Casimir bounds for Cr₃Ni₂ as an edge-capped square

Sites 1, 2 are Ni²⁺ (s = 1); sites 3, 4, 5 are Cr³⁺ (s = 3/2). H = Σ J Sᵢ·Sⱼ over 6 bonds (model values, cm⁻¹):
J = 12 on 1–5, 2–5
J = 8 on 1–2, 1–4, 2–3, 3–4
Bound E₀, the lowest of its 576 energies, by splitting H into solvable pieces.

Bounds are rounded outwards (lower ones down, upper ones up). Gaps, the slack and its shares come from the printed numbers.

If H is a sum of pieces, E₀ is at least the sum of their lowest eigenvalues. S(A) sums the spins on the sites A, so S(A)² = Σ s(s+1) + 2Σ Sᵢ·Sⱼ. Two such spins of sizes a and b, coupled to c (written a ⊗ b → c), have S(A)·S(B) = [c(c+1) − a(a+1) − b(b+1)]/2. Images are under (1 2)(3 4).

Minimizing each bond, E₀ ≥ −8×1×(1 + 1) − 2×8×1×(3/2 + 1) − 2×12×1×(3/2 + 1) − 8×(3/2)×(3/2 + 1) = −146. That would need S₁·S(2,4,5) = −2 − 2×2.5 = −7, below its minimum −5.

A star is a site with some of its neighbours. A linear program shares the couplings among stars:
  4 S₁·S(2,4,5) ≥ −4×1×(4 + 1) = −20; likewise S₂·S(1,3,5)
  4 S₃·S(2,4) ≥ −4×(3/2)×(5/2 + 1) = −21; likewise S₄·S(1,3)
  8 S₅·S(1,2) ≥ −8×(3/2)×(2 + 1) = −36
Pairs in several pieces get their full J: 2×4 = 8 on 1–2, 1–4, 3–4; 8 + 4 = 12 on 1–5 (and pairs equivalent by symmetry). So E₀ ≥ −2×20 − 2×21 − 36 = −118. No weights do better: ⟨Sᵢ·Sⱼ⟩ = −1.25 on 1–2; −1.5 on 1–4, 2–3; −2.25 on 1–5, 2–5; −3.75 on 3–4 obeys all such inequalities at this energy. But it makes S(1,2,5)² = 7.75 + 2×(−1.25 − 2×2.25) = −3.75, below its minimum 0.75.

Adding triangles:
  4 S₁·S(4,5) ≥ −4×1×(3 + 1) = −16; likewise S₂·S(3,5)
  4 S(1,2,5)² ≥ 4×(1/2)×(3/2) = 3
  4 S₃·S(2,4) ≥ −4×(3/2)×(5/2 + 1) = −21; likewise S₄·S(1,3)
Pairs in several pieces get their full J: 2×4 = 8 on 1–4, 3–4; 8 + 4 = 12 on 1–5 (and pairs equivalent by symmetry). Subtract the squares' s(s+1) terms, 8×2 + 4×3.75 = 31. So E₀ ≥ −2×16 + 3 − 2×21 − 31 = −102. Bicliques such as S(1,3)·S(2,4) gain nothing.

S(A)², S(B)² and S(A)·S(B) commute, so mixed pieces are solvable too, bonded or not:
  S(3,4)·S(1,2,5) + 0.5 S(3,4)² + 4 S(1,2,5)² is least at 1 ⊗ 1/2 → 1/2: (−1) + 0.5×2 + 4×0.75 = 3
  3 S₁·S(2,4,5) + 0.5 S(2,4,5)² is least at 1 ⊗ 3 → 2: 3×(−4) + 0.5×12 = −6 [2 images]
  −3 S₁·S(2,3) + S(2,3)² is least at 1 ⊗ 3/2 → 5/2: −3×1.5 + 3.75 = −0.75 [2 images]
  2 S₃·S(2,4) + 0.5 S(2,4)² is least at 3/2 ⊗ 5/2 → 1: 2×(−5.25) + 0.5×8.75 = −6.125 [2 images]
  −2 S₅·S(3,4) + 1.5 S(3,4)² is least at 3/2 ⊗ 1 → 5/2: −2×1.5 + 1.5×2 = 0
Pairs in several pieces get their full J: 8 + 2×3 − 2×3 = 8 on 1–2; 3×1 − 3 = 0 on 1–3; 3 + 2×2 + 1 = 8 on 1–4, 3–4; 8 + 3 + 1 = 12 on 1–5; 2×1 − 2 = 0 on 3–5 (and pairs equivalent by symmetry). Subtract the squares' s(s+1) terms, 13×3.75 + 12×2 = 72.75. So E₀ ≥ 3 − 2×6 − 2×0.75 − 2×6.125 − 72.75 = −95.5.

Any state's mean energy bounds E₀ from above. A collinear state with 2, 4 down frustrates 1–5 and gives −2×18 − 2×12 − 8 + 18 = −50. In a coupled state Sᵢ acts as gᵢS(A) (projection theorem), with g = 1 at first. Joining A to B adds the energy K times the product S(A)·S(B), where K = Σ J gᵢgⱼ over the bonds between them:
  S₂ with S₅, 1 ⊗ 3/2 → 1/2: product (0.75 − 2 − 3.75)/2 = −2.5, K = 12, energy −30; g scales by (2 − 2.5)/0.75 = −2/3 and 5/3.
  S₁ with S(2,5), 1 ⊗ 1/2 → 1/2: product (0.75 − 2 − 0.75)/2 = −1, K = 8×(−2/3) + 12×(5/3) = 44/3, energy −44/3; g scales by (2 − 1)/0.75 = 4/3 and −1/3.
  S(1,2,5) with S₃, 1/2 ⊗ 3/2 → 2: product (6 − 0.75 − 3.75)/2 = 0.75, K = 8×(2/9) = 16/9, energy 4/3; g scales by (0.75 + 0.75)/6 = 1/4 and 3/4.
  S(1,2,3,5) with S₄, 2 ⊗ 3/2 → 1/2: product (0.75 − 6 − 3.75)/2 = −4.5, K = 8×(1/3) + 8×(3/4) = 26/3, energy −39.
So E₀ ≤ −30 − 44/3 + 4/3 − 39 = −247/3, with S = 1/2.

method | certified E₀ | relative gap to −89.863
6 bonds | ≥ −146.000 | 62%
+ 11 stars | ≥ −118.000 | 31%
+ 1 triangle | ≥ −102.000 | 14%
+ 1 biclique | ≥ −102.000 | 14%
8 pieces as above | ≥ −95.500 | 6.3%
best mixed pieces found (<0.1 s) | ≥ −95.433 | 6.2%
SDP, ⟨O†O⟩ ≥ 0 for O linear in the spins (6 moments, <0.1 s) | ≥ −111.216 | 24%
SDP, O quadratic (37 moments, <0.1 s) | ≥ −90.971 | 1.2%
collinear | ≤ −50.000 | 44%
coupled | ≤ −82.333 | 8.4%
diagonalization (blocks ≤ 24, <0.1 s) | −89.864 to −89.863 | 0

Uncertified ⟨Sᵢ·Sⱼ⟩, averaged over images, in the ground state (coupled state in brackets): 0.01 (0.67) on 1–2, −1.58 (−0.67) on 1–4, −1.64 (−2.08) on 1–5, −3.16 (−3.38) on 3–4. The last split's slack, −89.863 + 95.5 = 5.637, divides among its pieces by how far their means in that state (from unrounded correlations) exceed their minima:
piece | mean | minimum | share with images
S(3,4)·S(1,2,5) + 0.5 S(3,4)² + 4 S(1,2,5)² | 4.64 | 3 | 29%
−3 S₁·S(2,3) + S(2,3)² | 0.03 | −0.75 | 28%
3 S₁·S(2,4,5) + 0.5 S(2,4,5)² | −5.35 | −6 | 23%
2 S₃·S(2,4) + 0.5 S(2,4)² | −5.77 | −6.125 | 13%
−2 S₅·S(3,4) + 1.5 S(3,4)² | 0.45 | 0 | 8%
Rounding makes the shares total 101%.

Diagonalization finds S = 1/2 for the ground state. It puts other total spins, led by 3/2, above −82.717, so at least 7.146 cm⁻¹ higher.